Classical Heisenberg spins on the diamond lattice, with J₁, J₃, J₄, J₅ and J₆

The infinite diamond lattice has sites (0,0,0), (1,1,1), repeated with periods (2,2,0), (2,0,2) and (0,2,2), with metric R² = x² + y² + z². Each site has a classical unit vector S in three dimensions, and H = Σ J Sᵢ·Sⱼ, counting each pair once, with couplings labelled by symmetry class.

class | R² | example | pairs per site
1 | 3 | (0,0,0) to (1,1,1) | 2
3 | 11 | (0,0,0) to (−3,1,1) | 6
4 | 16 | (0,0,0) to (4,0,0) | 3
5 | 19 | (0,0,0) to (3,3,1) | 6
6 | 24 | (0,0,0) to (4,2,2) | 12

Bound the ground-state energy per site, E₀, for (J₁, J₃, J₄, J₅, J₆) = (12, 3, −1, 1, 2), (3, −2, 2, 1, 1), (−3, −1, 1, 1, −1) and (6, 1, −2, 2, 1).

Decimal bounds are rounded outwards (lower ones down, upper ones up). The field that saturates the spins is rounded up, and gaps come from the printed bounds.

The Luttinger–Tisza method relaxes |S| = 1 on every site to ⟨|S|²⟩ = 1 on average. The energy is then a quadratic form in Fourier modes, so E₀ ≥ min λ(k), where λ is the lowest eigenvalue of Λ = ½ Σ J e^(ik·r), summed over the separations r from one sublattice to another. Here k·r = ux + vy + wz, and the sublattices are those of (0,0,0) and (1,1,1). The nonzero upper entries are
Λ₁₁ = Λ₂₂ = J₄(cos 4u + cos 4v + cos 4w) + 4J₆(cos 4u cos 2v cos 2w + cos 2u cos 4v cos 2w + cos 2u cos 2v cos 4w)
Λ₁₂ = 2J₁(cos u cos v cos w − i sin u sin v sin w) + 2J₃(cos 3u cos v cos w + i sin 3u sin v sin w + cos u cos 3v cos w + i sin u sin 3v sin w + cos u cos v cos 3w + i sin u sin v sin 3w) + 2J₅(cos 3u cos 3v cos w − i sin 3u sin 3v sin w + cos 3u cos v cos 3w − i sin 3u sin v sin 3w + cos u cos 3v cos 3w − i sin u sin 3v sin 3w)

Symmetric points of the zone, with some exact eigenvalues, are:
k₁ = (0°, 0°, 0°): 3J₄ + 12J₆ − 2J₁ − 6J₃ − 6J₅, 2J₁ + 6J₃ + 3J₄ + 6J₅ + 12J₆
k₂ = (90°, 0°, 0°): 3J₄ − 4J₆ (×2)
k₃ = (90°, 45°, 0°): J₄ + 4J₆ (×2)
k₄ = (45°, 45°, 45°): 3J₃ − J₁ − 3J₄ − 3J₅, J₁ − 3J₃ − 3J₄ + 3J₅

For (12, 3, −1, 1, 2), in terms of each class's mean C = ⟨Sᵢ·Sⱼ⟩, the energy per site is E = 24C₁ + 18C₃ − 3C₄ + 6C₅ + 24C₆ ≥ −75. A squared sum of the spins a, b, c, … of a cluster is never negative, and averaging it over the cluster's symmetry images constrains these means. Brackets give the classes of its pairs. Elaborate squares can do better than simple ones, but are listed only where they match the best bound from λ.
On the tetrahedron a (0,0,0), b (4,0,0), c (2,2,0), d (1,1,1) [ad, cd in class 1; ac, bc in a further class 2, with R² = 8; bd in 3; ab in 4], ⟨|a − b + c + d|²⟩ = 4 + 4C₁ − 2C₃ − 2C₄, so L₁ = 2 + 2C₁ − C₃ − C₄ ≥ 0.
On the triangle a (0,0,0), b (1,1,1), c (4,2,2) [ab in 1; bc in 3; ac in 6], L₂ = ⟨|a + b + c|²⟩ = 3 + 2C₁ + 2C₃ + 2C₆ ≥ 0.
On the tetrahedron a (0,0,0), b (4,0,0), c (1,1,1), d (2,4,2) [ac in 1; bc, cd in 3; ab in 4; ad, bd in 6], L₃ = ⟨|2a − b + c + d|²⟩ = 7 + 4C₁ − 4C₄ + 2C₆ ≥ 0.
On the tetrahedron a (1,3,−1), b (4,0,0), c (3,−1,1), d (0,2,2) [bc in 1; ad in 3; ab, cd in 5; ac, bd in 6], ⟨|a + b + c + d|²⟩ = 4 + 2C₁ + 2C₃ + 4C₅ + 4C₆, so L₄ = 2 + C₁ + C₃ + 2C₅ + 2C₆ ≥ 0.
On the tetrahedron a (0,2,−2), b (−2,−2,0), c (1,1,1), d (2,0,2) [cd in 1; ac in 3; bc in 5; ab, ad, bd in 6], ⟨|a + b + c + d|²⟩ = 4 + 2C₁ + 2C₃ + 2C₅ + 6C₆, so L₅ = 2 + C₁ + C₃ + C₅ + 3C₆ ≥ 0. So E + 73/2 = (3/2)L₁ + (65/8)L₂ + (3/8)L₃ + (11/4)L₄ + (1/2)L₅ ≥ 0.
In floating point, λ = −27, −11, 7, −3 at the symmetric points. The least found is −30.4819, at k = (32.8°, 0°, 0°). A grid of N steps along each reciprocal period misses at most B(2π/N)²/8, where B sums bounds on Λ's second derivatives in those phases. With B = 189, the grids N = 8, 64, 8192 (refined only where needed, in interval arithmetic) have the least λ = −29.6205, −30.4718, −30.48188, and so prove E₀ ≥ −44.2, −30.70, −30.4819, in 1 s.
Coplanar spins at azimuth k·r + φ on the site at r (one φ for each sublattice), with k = (32.8°, 0°, 0°), φ = (0°, 180°), all at polar angle 90° (as whenever none is given), have C = (−0.84057, −0.51168, 0.44710, −0.18280, 0.05584) and E ≤ −30.4818. So −30.4819 ≤ E₀ ≤ −30.4818. Relative to the size of the upper bound, the gaps were 146% (bonds), 20% (squares) and 0.00033% (Luttinger–Tisza, all from the grid and rounding). The lower bound used only ⟨|S|²⟩ = 1, so it holds for every mode. The uniform mode has eigenvalue 69, so at magnetization M, E ≥ −30.4819 + 99.4819M², and a field h ≥ 198.97, which adds −hM, saturates the spins.

For (3, −2, 2, 1, 1), E = 6C₁ − 12C₃ + 6C₄ + 6C₅ + 12C₆ ≥ −42.
On the tetrahedron a (3,1,−1), b (0,0,0), c (3,−1,1), d (0,2,2) [ac, bd in 2; ab, bc in 3; ad, cd in 5], ⟨|a − b + c + d|²⟩ = 4 − 4C₃ + 4C₅, so L₆ = 1 − C₃ + C₅ ≥ 0.
On the tetrahedron a (0,0,0), b (2,2,0), c (3,−1,1), d (1,1,1) [ad, bd in 1; ab, cd in 2; ac, bc in 3], ⟨|a + b − c + d|²⟩ = 4 + 4C₁ − 4C₃, so L₇ = 1 + C₁ − C₃ ≥ 0.
On the tetrahedron a (4,2,−2), b (0,0,0), c (0,4,0), d (4,2,2) [ad, bc in 4; ab, ac, bd, cd in 6], ⟨|a + b + c + d|²⟩ = 4 + 4C₄ + 8C₆, so L₈ = 1 + C₄ + 2C₆ ≥ 0. So E + 18 = 6L₆ + 6L₇ + 6L₈ ≥ 0.
Here λ = 18, 2, 6, −18 at the symmetric points. The least found is −18, at k₄.
Collinear spins with k = (45°, 45°, 45°), φ = (0°, −135°) have C = (−1/2, 1/2, −1, −1/2, 0) and E = −18. So E₀ = −18. The gaps were 133% (bonds) and 0 (squares).

For (−3, −1, 1, 1, −1), E = −6C₁ − 6C₃ + 3C₄ + 6C₅ − 12C₆ ≥ −33.
On the sites of L₈, ⟨|b + c − a − d|²⟩ = 4 + 4C₄ − 8C₆, so L₉ = 1 + C₄ − 2C₆ ≥ 0.
On the tetrahedron a (2,0,−2), b (−2,−2,0), c (0,0,0), d (1,1,1) [cd in 1; ac, bc in 2; ad in 3; bd in 5; ab in 6], ⟨|a − b + c − d|²⟩ = 4 − 2C₁ − 2C₃ + 2C₅ − 2C₆, so L₁₀ = 2 − C₁ − C₃ + C₅ − C₆ ≥ 0. So E + 15 = 3L₉ + 6L₁₀ ≥ 0.
Here λ = −15, 7, −3, −6 at the symmetric points. The least found is −15, at k₁.
Collinear spins with k = (0°, 0°, 0°), φ = (0°, 0°) have C = (1, 1, 1, 1, 1) and E = −15. So E₀ = −15. The gaps were 120% (bonds) and 0 (squares).

For (6, 1, −2, 2, 1), E = 12C₁ + 6C₃ − 6C₄ + 12C₅ + 12C₆ ≥ −48. Better, E + 24 = 6L₄ + 6(1 + C₁) + 6(1 − C₄) ≥ 0.
Here λ = −24, −10, 2, −3 at the symmetric points. The least found is −24, at k₁.
Collinear spins with k = (0°, 0°, 0°), φ = (0°, 180°) have C = (−1, −1, 1, −1, 1) and E = −24. So E₀ = −24. The gaps were 100% (bonds) and 0 (squares).